One electron on the bare nuclei of C₃H₁₀NP (SMILES CNCCP)

The 15 nuclei of C₃H₁₀NP are fixed by this idealized Z-matrix, in bohr and degrees:
C1
N2 C1 2.75
C3 N2 2.75 C1 111
C4 C3 2.9 N2 110 C1 180
P5 C4 3.5 C3 112 N2 180
H6 C1 2.05 N2 111 C3 60
H7 C1 2.05 N2 112 C3 −60
H8 C1 2.05 N2 109 C3 180
H9 N2 1.95 C1 109 H6 180
H10 C3 2.05 N2 110 C1 −60
H11 C3 2.05 N2 110 C1 60
H12 C4 2.05 C3 110 N2 60
H13 C4 2.05 C3 110 N2 −60
H14 P5 2.65 C4 97 C3 −170
H15 P5 2.65 C4 97 C3 −70
One nonrelativistic electron in ℝ³ has H = −½Δ − Σ Zᵢ/rᵢ in atomic units. We enclose the deepest levels of this ion, C₃H₁₀NP⁴⁹⁺.

Bounds are rounded outwards (lower ones down, upper ones up). Percentages come from the printed numbers.

Near a nucleus Z, the other 14 attract by Φ + U₁ + U₂ + …, where the multipole Uₗ has the angular mean square (Mₗrˡ)²/(2l+1), so M₁ is the field. Its 1s level should be near e = −Z²/2 − Φ. Distances are shown rounded, but all sums use them unrounded.
P5: Φ = 6/9.85 + 7/7.78 + 6/5.32 + 6/3.5 + 2×1/10.1 + 1/11.6 + 1/8.26 + 2×1/5.63 + 2×1/4.57 + 2×1/2.65 ≈ 6.305, so e ≈ −118.805. The fields, 0.49 from C4, 0.21 from C3, 0.14 from H14, 0.14 from H15 and 10 more, combine to M₁ = 0.987; M₂ = 0.162 and M₃ = 0.062.

Cutting space into disjoint balls and their exterior, with Neumann conditions, lowers every level. For a nucleus alone in a ball of radius d, the slopes of hydrogen's regular s and p solutions at Zd give floors, in units of Z²: P (d = 1) has its first two levels above −0.501×225 and −0.126×225; N (d = 0.7) has no level under −0.508×49; C (d = 0.7) has no level under −0.522×36; H (d = 0.6) has no level under −2.557. In N2's ball the others attract by at most Σ Z/(distance − 0.7) ≈ 2×6/2.05 + 6/3.93 + 15/7.08 + 1/3.28 + 1/3.30 + 1/3.23 + 1/1.25 + 2×1/3.25 + 2×1/4.40 + 1/8.56 + 1/7.52, which rounds up to 12.6. The exterior's potential is harmonic, so it is lowest on some ball's surface. For each ball, here are that attraction, the floors under its first two levels, and the floor under the potential on its surface.
ball | others | first | second | surface
C1 | 11.1 | −29.9 | – | −19.7
N2 | 12.6 | −37.5 | – | −22.6
C3 | 14.4 | −33.2 | – | −23.0
C4 | 14.1 | −32.9 | – | −22.7
P5 | 8.2 | −121.0 | −36.6 | −23.2
H10 (the worst H) | 14.3 | −16.9 | – | −16.0
So at most one level lies under ρ = −37.5, set by N2's first level, and the ground energy is at least −121, against −1250 for the united atom. The balls tried give no ρ a full hartree above the 1s levels of C and N, so those aren't enclosed.

With that count, Temple's lower bound lies about σ²/(−37.5 − e) under the energy of a trial function with variance σ². A plain 1s has σ² ≈ M₁²/Z² + 9M₂²/2Z⁴ + 45M₃²/Z⁶. The factor 1 + Σ Uₗ(1/(lZ²) + r/((l+1)Z)), over l ≤ L, cancels those multipoles and gains about 9M₁²/4Z⁴ + 15M₂²/2Z⁶ + 525M₃²/8Z⁸.
P5: σ² ≈ 0.987²/225 + 0.162²/11250 + 0.062²/253125 ≈ 0.0043, and with every remainder bounded it is at most 0.0044, costing 0.0044/81.3 = 5.4×10⁻⁵. Polarizing gains 4.3×10⁻⁵ + 1.7×10⁻⁸ + 9.8×10⁻¹¹, and leaves σ² ≤ 2.6×10⁻⁶, 3.0×10⁻⁸, 1.4×10⁻⁸ for L = 1, 2, 3.

Temple's and Ritz's bounds take 0.1 s of interval arithmetic. The table has the level's enclosure without polarization, its widths before rounding as L grows, and the best enclosure.
level | near | L=0 | widths at L=1, 2, 3 | best | width/Φ
1 | P5 | [−118.805236, −118.805181] | 3×10⁻⁸, 4×10⁻¹⁰, 2×10⁻¹⁰ | [−118.805225059, −118.805225057] | 3×10⁻⁸%

To more digits P5's e is in [−118.8051818, −118.8051817], so level 1 lies between 4.32×10⁻⁵ and 4.34×10⁻⁵ below it. The balls' −121 was 1.8% too low.